Intermediate Hamiltonians for a sum of two powers in two dimensions

In the continuum in two dimensions, H = −∇² + V(r) (ħ = 1, mass ½), with V(r) = r² + 4√r. Bound the lowest level E with m = 0 and with |m| = 1, by splitting off a solvable harmonic Hamiltonian H₀ and projecting the rest on N functions. Errors, in brackets, are relative to the kinetic energy.

Bounds are rounded outwards (lower ones down, upper ones up). Errors come from the printed numbers.

Write H = H₀ + W with W > 0. By Cauchy–Schwarz, W ≥ Σ|i⟩(B⁻¹)ᵢⱼ⟨j| for any N functions, where Bᵢⱼ = ⟨i|1/W|j⟩. Bazley takes H₀'s lowest eigenstates, so the levels are bounded below by those of an N×N matrix, but capped at the first level of H₀ that is left out. Ritz's upper bound uses ⟨i|W|j⟩ in place of B⁻¹. Integrals and eigenvalues are enclosed in interval arithmetic, and errors are measured from the middle of a validated node count's interval. The tables give that matrix's lowest eigenvalue, the cap, and the resulting bounds.

For m = 0, 5.43076 < E < 5.43077, with a kinetic energy near 1.49, and the next level is between 10.66493 and 10.66494, with a kinetic energy near 3.62. The base potential r² leaves W = 4√r. H₀'s levels begin 2, 6 and 10, and its first two reduced radial functions are √r e^(−r²/2) and (1 − r²)√r e^(−r²/2). In the first, ⟨1/W⟩ ≈ 0.306354, whose inverse 3.26420 replaces ⟨W⟩ ≈ 3.62561. For N = 2, with normalized functions, B ≈ [[0.306354, 0.0765885], [0.0765885, 0.248913]] and B⁻¹ ≈ [[3.53621, −1.08806], [−1.08806, 4.35226]].
N | matrix's lowest | cap | lower | Ritz | lower, next level
1 | 5.264 | 6 | 5.26 (11%) | 5.63 (13%) | 6.00 (129%)
2 | 5.302 | 10 | 5.30 (8.8%) | 5.471 (2.7%) | 10.00 (18%)
3 | 5.3507 | 14 | 5.350 (5.4%) | 5.444 (0.89%) | 10.55 (3.2%)
4 | 5.37695 | 18 | 5.376 (3.7%) | 5.4363 (0.37%) | 10.594 (2.0%)
6 | 5.4007 | 26 | 5.400 (2.1%) | 5.4325 (0.12%) | 10.631 (0.94%)

Lowering the base to r² − 6 makes W more nearly constant, but lowers the caps. In its lowest state, ⟨1/W⟩ ≈ 0.10509846, whose inverse 9.51489 replaces ⟨W⟩ ≈ 9.62561. For N = 2, with normalized functions, B ≈ [[0.1050985, 0.009505582], [0.009505582, 0.09500310]] and B⁻¹ ≈ [[9.60177, −0.960710], [−0.960710, 10.6221]].
N | matrix's lowest | cap | lower | Ritz | lower, next level
1 | 5.5149 | 0 | 0.00 (364%) | 5.63 (13%) | 0.0 (295%)
2 | 5.42421 | 4 | 4.00 (96%) | 5.471 (2.7%) | 4.00 (184%)
3 | 5.419999 | 8 | 5.419 (0.79%) | 5.444 (0.89%) | 8.00 (74%)
4 | 5.422096 | 12 | 5.4220 (0.59%) | 5.4363 (0.37%) | 10.6561 (0.24%)
6 | 5.42549 | 20 | 5.4254 (0.36%) | 5.4325 (0.12%) | 10.6591 (0.16%)
The cap sets the lower bound on E at N = 1 and 2.
The lowered base gives the better lower bound on E at N = 3, 4 and 6.

For |m| = 1, 8.375973 < E < 8.375974, with a kinetic energy near 2.60, and the next level is between 13.14036 and 13.14037, with a kinetic energy near 4.68. With the base r², H₀'s levels begin 4, 8 and 12, and its first two reduced radial functions are r^(3/2) e^(−r²/2) and (1 − r²/2)r^(3/2) e^(−r²/2). In the first, ⟨1/W⟩ ≈ 0.2297656, whose inverse 4.35226 replaces ⟨W⟩ ≈ 4.53201. For N = 2, with normalized functions, B ≈ [[0.2297656, 0.04061721], [0.04061721, 0.2082251]] and B⁻¹ ≈ [[4.50770, −0.879290], [−0.879290, 4.97401]].
N | matrix's lowest | cap | lower | Ritz | lower, next level
1 | 8.3523 | 8 | 8.00 (14%) | 8.54 (6.3%) | 8.00 (110%)
2 | 8.3408 | 12 | 8.340 (1.4%) | 8.400 (0.92%) | 12.00 (24%)
3 | 8.3587 | 16 | 8.358 (0.69%) | 8.3816 (0.22%) | 13.091 (1.1%)
4 | 8.36683 | 20 | 8.3668 (0.35%) | 8.3779 (0.074%) | 13.113 (0.58%)
6 | 8.37250 | 28 | 8.3725 (0.13%) | 8.37637 (0.015%) | 13.1316 (0.19%)
The cap sets the lower bound on E at N = 1.

Lowering the base to r² − 6 makes W more nearly constant, but lowers the caps. In its lowest state, ⟨1/W⟩ ≈ 0.0955929, whose inverse 10.4610 replaces ⟨W⟩ ≈ 10.5320. For N = 2, with normalized functions, B ≈ [[0.0955929, 0.00713850], [0.00713850, 0.0903638]] and B⁻¹ ≈ [[10.5231, −0.831297], [−0.831297, 11.1320]].
N | matrix's lowest | cap | lower | Ritz | lower, next level
1 | 8.4610 | 2 | 2.00 (245%) | 8.54 (6.3%) | 2.0 (238%)
2 | 8.37775 | 6 | 6.00 (91%) | 8.400 (0.92%) | 6.00 (153%)
3 | 8.37348 | 10 | 8.3734 (0.099%) | 8.3816 (0.22%) | 10.00 (67%)
4 | 8.374096 | 14 | 8.3740 (0.076%) | 8.3779 (0.074%) | 13.1368 (0.076%)
6 | 8.375128 | 22 | 8.37512 (0.033%) | 8.37637 (0.015%) | 13.1383 (0.044%)
The cap sets the lower bound on E at N = 1 and 2.
The lowered base gives the better lower bound on E at N = 3, 4 and 6.